Casimir bounds for spins 5/2 on a gyroelongated triangular pyramid

All 7 sites have spin s = 5/2. H = Σ J Sᵢ·Sⱼ over 15 bonds:
J = 1 on 1–2, 1–3, 1–4, 1–5, 1–7, 2–3, 2–5, 2–6, 2–7, 3–4, 3–6, 3–7, 4–5, 4–6, 5–6
Bound E₀, the lowest of its 279,936 energies, by splitting H into solvable pieces.

Bounds are rounded outwards (lower ones down, upper ones up). Gaps, the slack and its shares come from the printed numbers.

If H is a sum of pieces, E₀ is at least the sum of their lowest eigenvalues. S(A) sums the spins on the sites A, so S(A)² = Σ s(s+1) + 2Σ Sᵢ·Sⱼ. Two such spins of sizes a and b, coupled to c (written a ⊗ b → c), have S(A)·S(B) = [c(c+1) − a(a+1) − b(b+1)]/2. Images are under the 6 symmetries generated by (2 3)(4 5) and (1 2 3)(4 5 6).

Minimizing each bond, E₀ ≥ −15×(5/2)×(5/2 + 1) = −131.25. That would need S₁·S(2,3,4,5,7) = −5×8.75 = −43.75, below its minimum −33.75.

A star is a site with some of its neighbours. A linear program shares the couplings among stars:
  0.5 S₁·S(2,3,4,5,7) ≥ −0.5×(5/2)×(25/2 + 1) = −16.875; likewise S₂·S(1,3,5,6,7) and S₃·S(1,2,4,6,7)
  0.5 S₄·S(1,3,5,6) ≥ −0.5×(5/2)×(10 + 1) = −13.75; likewise S₅·S(1,2,4,6) and S₆·S(2,3,4,5)
  0.5 S₇·S(1,2,3) ≥ −0.5×(5/2)×(15/2 + 1) = −10.625
Pairs in several pieces get their full J: 2×0.5 = 1 on 1–2, 1–4, 1–7, 4–5 (and pairs equivalent by symmetry). So E₀ ≥ −3×16.875 − 3×13.75 − 10.625 = −102.5. No weights do better: ⟨Sᵢ·Sⱼ⟩ = −85/12 on 1–2, 1–3, 1–7, 2–3, 2–7, 3–7; −6.25 on 1–4, 1–5, 2–5, 2–6, 3–4, 3–6; −7.5 on 4–5, 4–6, 5–6 obeys all such inequalities at this energy. But it makes S(1,2,3,7)² = 35 + 2×(−6×85/12) = −50, below its minimum 0.

Adding triangles and tetrahedra:
  0.5 S(1,2,3,7)² ≥ 0
  0.5 S(1,4,5)² ≥ 0.5×(1/2)×(3/2) = 0.375; likewise S(2,5,6)² and S(3,4,6)²
Subtract the squares' s(s+1) terms, 6.5×8.75 = 56.875. So E₀ ≥ 3×0.375 − 56.875 = −55.75. Bicliques such as S(1,6)·S(2,3,4,5) gain nothing.

S(A)², S(B)² and S(A)·S(B) commute, so mixed pieces are solvable too, bonded or not:
  0.042 S(1…7)² ≥ 0.042×(1/2)×(3/2) = 0.0315
  0.318 S₁·S(2,3,4,5,7) + 0.072 S(2,3,4,5,7)² is least at 5/2 ⊗ 11/2 → 3: 0.318×(−16.25) + 0.072×35.75 = −2.5935 [3 images]
  0.318 S₄·S(1,3,5,6) + 0.068 S(1,3,5,6)² is least at 5/2 ⊗ 5 → 5/2: 0.318×(−15) + 0.068×30 = −2.73 [3 images]
  −0.372 S₄·S(2,7) + 0.155 S(2,7)² is least at 5/2 ⊗ 3 → 11/2: −0.372×7.5 + 0.155×12 = −0.93 [3 images]
  −0.272 S₁·S₆ ≥ −0.272×(5/2)×(5/2) = −1.7; likewise S₂·S₄ and S₃·S₅
Pairs in several pieces get their full J: 2×0.318 + 0.144 + 0.136 + 0.084 = 1 on 1–2, 1–4, 4–5; 2×0.144 + 2×0.136 + 0.084 − 0.272 − 0.372 = 0 on 1–6; 0.318 + 0.31 + 2×0.144 + 0.084 = 1 on 1–7; 2×0.144 + 0.084 − 0.372 = 0 on 4–7 (and pairs equivalent by symmetry). Subtract the squares' s(s+1) terms, 3.12×8.75 = 27.3. So E₀ ≥ 0.0315 − 3×2.5935 − 3×2.73 − 3×0.93 − 3×1.7 − 27.3 = −51.129.

Any state's mean energy bounds E₀ from above. A collinear state with 2, 3, 4 down frustrates 1–5, 1–7, 2–3, 3–4, 5–6 and gives −10×6.25 + 5×6.25 = −31.25. In a coupled state Sᵢ acts as gᵢS(A) (projection theorem), with g = 1 at first. Joining A to B adds the energy K times the product S(A)·S(B), where K = Σ J gᵢgⱼ over the bonds between them:
  Align S(1,6) to 5: g = 1/2.
  Align S(3,5) to 5: g = 1/2.
  S(1,6) with S(3,5), 5 ⊗ 5 → 5: product (30 − 30 − 30)/2 = −15, K = 4×1×(1/2)×(1/2) = 1, energy −15; g scales by 1/2 and 1/2.
  S(1,3,5,6) with S₄, 5 ⊗ 5/2 → 5/2: product (8.75 − 30 − 8.75)/2 = −15, K = 4×1×(1/4) = 1, energy −15; g scales by (30 − 15)/8.75 = 12/7 and −5/7.
  S(1,3,4,5,6) with S₂, 5/2 ⊗ 5/2 → 1: product (2 − 8.75 − 8.75)/2 = −7.75, K = 4×1×(3/7) = 12/7, energy −93/7; g scales by 1/2 and 1/2.
  S(1…6) with S₇, 1 ⊗ 5/2 → 3/2: product (3.75 − 2 − 8.75)/2 = −3.5, K = 2×1×(3/14) + 1×(1/2) = 13/14, energy −3.25.
So E₀ ≤ −2×15 − 93/7 − 3.25 = −1303/28, with S = 3/2.

method | certified E₀ | relative gap to −48.380
15 bonds | ≥ −131.250 | 171%
+ 115 stars | ≥ −102.500 | 112%
+ 12 triangles and tetrahedra | ≥ −55.750 | 15%
+ 39 bicliques | ≥ −55.750 | 15%
13 pieces as above | ≥ −51.129 | 5.7%
best mixed pieces found (<0.1 s) | ≥ −51.111 | 5.6%
SDP, ⟨O†O⟩ ≥ 0 for O linear in the spins (6 moments, <0.1 s) | ≥ −56.852 | 18%
SDP, O quadratic (56 moments, <0.1 s) | ≥ −49.318 | 1.9%
collinear | ≤ −31.250 | 35%
coupled | ≤ −46.535 | 3.8%
matrix-product state (54 multiplets kept, S = 1/2, 1 s) | ≤ −48.380 | 0

Uncertified ⟨Sᵢ·Sⱼ⟩, averaged over images, in the matrix-product state (coupled state in brackets): −2.09 (−3.46) on 1–2, −3.68 (−3.61) on 1–4, −3.06 (−1.08) on 1–7, −3.62 (−3.75) on 4–5. The last split's slack, −48.38 + 51.129 = 2.749, divides among its pieces by how far their means in that state (from unrounded correlations) exceed their minima:
piece | mean | minimum | share with images
−0.372 S₄·S(2,7) + 0.155 S(2,7)² | −0.483 | −0.93 | 49%
−0.272 S₁·S₆ | −1.458 | −1.7 | 26%
0.318 S₄·S(1,3,5,6) + 0.068 S(1,3,5,6)² | −2.583 | −2.73 | 16%
0.318 S₁·S(2,3,4,5,7) + 0.072 S(2,3,4,5,7)² | −2.513 | −2.5935 | 9%
0.042 S(1…7)² | 0.0315 | 0.0315 | 0%